Counting the bound states of the well e^(−r) + 12r e^(−4r)

In the continuum in three dimensions, H = −∇² + V(r) (ħ = 1, mass ½), with V(r) = −100(e^(−r) + 12r e^(−4r)). For E = 0, −30 and −80, limit the number N(ℓ) of levels below E with angular momentum ℓ, and the total Σ(2ℓ + 1)N(ℓ).

Limits and their constants are rounded outwards to the digits shown (lower ones down, upper ones up), before being turned into whole counts. The tables' limits and the percentages come from the printed numbers.

In t = ln r, N(ℓ) counts the levels of −d²/dt² − q below −λ², where λ = ℓ + ½ and q = r²(E − V). At E = 0, q = 100r²e^(−r) + 1200r³e^(−4r), which peaks at r ≈ 1.3. As q ≤ 60.61 ≤ 8.5², only ℓ ≤ 7 can count (Hardy). Each nodal interval needs its own share of ∫q₊^p dt, where q₊ = max(q, 0) (Bargmann for p = 1, otherwise Glaser–Martin–Grosse–Thirring):
∫q₊ dt = 275/2 = 137.5, times 1/2, gives N ≤ 68.75/λ
∫q₊² dt = 4001523/640 ≈ 6252.4, times 3/16, gives N ≤ 1173/λ³
∫q₊⁴ dt ≈ 1.7315×10⁷, times 945/8192, gives N ≤ 1998000/λ⁷
Solvable wells in t, with y ∝ r^b, give both limits. Pöschl and Teller's c + Ay/(1 + y)² has ⌈(√(A + b²/4) − 2√(λ² − c))/b − ½⌉ levels. A negative count means none. Interval arithmetic proves:
(a) Aimed at ℓ = 5, y = r/1.3 allows q ≥ −69.4 + 520y/(1 + y)², so N ≥ ⌈22.308 − 2√(λ² + 69.4)⌉.
(b) Aimed at ℓ = 0, y = (r/1.2)^(3/2) allows q ≥ −13.62 + 292y/(1 + y)², so N ≥ ⌈10.902 − 4√(λ² + 13.62)/3⌉.
(c) Aimed at ℓ = 5, y = (r/1.4)^(3/2) allows q ≤ 0.79 + 252y/(1 + y)², so N ≤ ⌈10.095 − 4√(λ² − 0.79)/3⌉ for λ² > 0.79.
(d) Aimed at ℓ = 0, y = (r/1.3)² allows q ≤ 348y/(1 + y)², so N ≤ ⌈8.841 − λ⌉.
The table has the three integral limits that depend on λ, which are to be rounded down, and the lettered ones, which are to be rounded up. Then come the range that all the limits prove, and the true N from a validated node count.
ℓ | p=1 | p=2 | p=4 | (a) | (b) | (c) | (d) | proved | N
0 | 137.5 | 9390 | 256000000 | 5.61 | 5.93 | none | 8.35 | 6–9 | 7
1 | 45.9 | 348 | 117000 | 5.37 | 5.59 | 8.49 | 7.35 | 6–8 | 7
2 | 27.5 | 75.1 | 3280 | 4.91 | 4.95 | 6.98 | 6.35 | 5–7 | 6
3 | 19.7 | 27.4 | 311 | 4.23 | 4.12 | 5.59 | 5.35 | 5–6 | 5
4 | 15.3 | 12.9 | 53.5 | 3.37 | 3.14 | 4.22 | 4.35 | 4–5 | 4
5 | 12.5 | 7.06 | 13.2 | 2.34 | 2.07 | 2.86 | 3.35 | 3 | 3
6 | 10.6 | 4.28 | 4.08 | 1.17 | 0.93 | 1.51 | 2.35 | 2 | 2
7 | 9.17 | 2.79 | 1.50 | −0.12 | −0.25 | 0.17 | 1.35 | 0–1 | 0
The total, 188, is bracketed by 6 + 18 + 25 + 35 + 36 + 33 + 26 = 179 and 9 + 24 + 35 + 42 + 45 + 33 + 26 + 15 = 229. For ℓ ≤ 7, Bargmann alone allows 1072, and all the integrals 792. Numerically, as λ rises from ½, N drops at λ ≈ 1.80, 3.01, 4.09, 5.07, 5.97, 6.77 and 7.47. These have Σλ ≈ 34.18 and Σλ³ ≈ 1172, which are 50% and 99.9% of their Lieb–Thirring limits, 68.75 and 1173.

At E = −30, q = 10r²(−3 + 10e^(−r) + 120r e^(−4r)), which peaks at r ≈ 0.75 and vanishes at 1.42. As q ≤ 34.91 ≤ 6.5², only ℓ ≤ 5 can count. The integrals are about 45.839, 1137.0 and 987580, so N ≤ 22.92/λ, 213.2/λ³ and 114000/λ⁷.
Morse's c + A(2y − y²) has ⌈(√A − √(λ² − c))/|b| − ½⌉ levels.
(a) Aimed at ℓ = 4, y = r/0.75 allows q ≥ −26.34 + 61(2y − y²), so N ≥ ⌈7.310 − √(λ² + 26.34)⌉.
(b) Aimed at ℓ = 0, y = (r/0.83)^(3/2) allows q ≥ −1.43 + 33(2y − y²), so N ≥ ⌈3.329 − 2√(λ² + 1.43)/3⌉.
(c) Aimed at ℓ = 4, y = (r/0.71)³ allows q ≤ 6.19 + 120y/(1 + y)², so N ≤ ⌈3.186 − 2√(λ² − 6.19)/3⌉ for λ² > 6.19.
(d) Aimed at ℓ = 0, y = (r/0.66)^(5/2) allows q ≤ 0.08 + 152y/(1 + y)², so N ≤ ⌈4.457 − 4√(λ² − 0.08)/5⌉.
ℓ | p=1 | p=2 | p=4 | (a) | (b) | (c) | (d) | proved | N
0 | 45.9 | 1710 | 14600000 | 2.15 | 2.46 | none | 4.13 | 3–5 | 3
1 | 15.3 | 63.2 | 6680 | 1.96 | 2.05 | none | 3.28 | 3–4 | 3
2 | 9.17 | 13.7 | 187 | 1.60 | 1.48 | 3.03 | 2.47 | 2–3 | 2
3 | 6.55 | 4.98 | 17.8 | 1.09 | 0.86 | 1.55 | 1.67 | 2 | 2
4 | 5.10 | 2.34 | 3.06 | 0.48 | 0.22 | 0.69 | 0.87 | 1 | 1
5 | 4.17 | 1.29 | 0.75 | −0.22 | −0.43 | −0.08 | 0.07 | 0 | 0
The total, 45, is bracketed by 3 + 9 + 10 + 14 + 9 = 45 and 5 + 12 + 15 + 14 + 9 = 55.

At E = −80, q = 20r²(−4 + 5e^(−r) + 60r e^(−4r)), which peaks at r ≈ 0.52 and vanishes at 0.827. As q ≤ 15.53 ≤ 4.5², only ℓ ≤ 3 can count. The integrals are about 16.819, 182.43 and 31005, so N ≤ 8.410/λ, 34.21/λ³ and 3577/λ⁷.
(a) Aimed at ℓ = 2, y = (r/0.52)^(3/2) allows q ≥ −4.48 + 20(2y − y²), so N ≥ ⌈2.481 − 2√(λ² + 4.48)/3⌉.
(b) Aimed at ℓ = 0, y = (r/0.54)² allows q ≥ −0.13 + 15(2y − y²), so N ≥ ⌈1.436 − √(λ² + 0.13)/2⌉.
(c) Aimed at ℓ = 2, y = (r/0.47)⁴ allows q ≤ 2.72 + 60y/(1 + y)², so N ≤ ⌈1.500 − √(λ² − 2.72)/2⌉ for λ² > 2.72.
(d) Aimed at ℓ = 0, y = (r/0.44)³ allows q ≤ 0.1 + 72y/(1 + y)², so N ≤ ⌈2.373 − 2√(λ² − 0.1)/3⌉.
ℓ | p=1 | p=2 | p=4 | (a) | (b) | (c) | (d) | proved | N
0 | 16.9 | 274 | 458000 | 1.03 | 1.12 | none | 2.12 | 2–3 | 2
1 | 5.61 | 10.2 | 210 | 0.75 | 0.66 | none | 1.40 | 1–2 | 1
2 | 3.37 | 2.19 | 5.87 | 0.29 | 0.17 | 0.57 | 0.72 | 1 | 1
3 | 2.41 | 0.80 | 0.56 | −0.25 | −0.33 | −0.04 | 0.05 | 0 | 0
The total, 10, is bracketed by 2 + 3 + 5 = 10 and 3 + 6 + 5 = 14.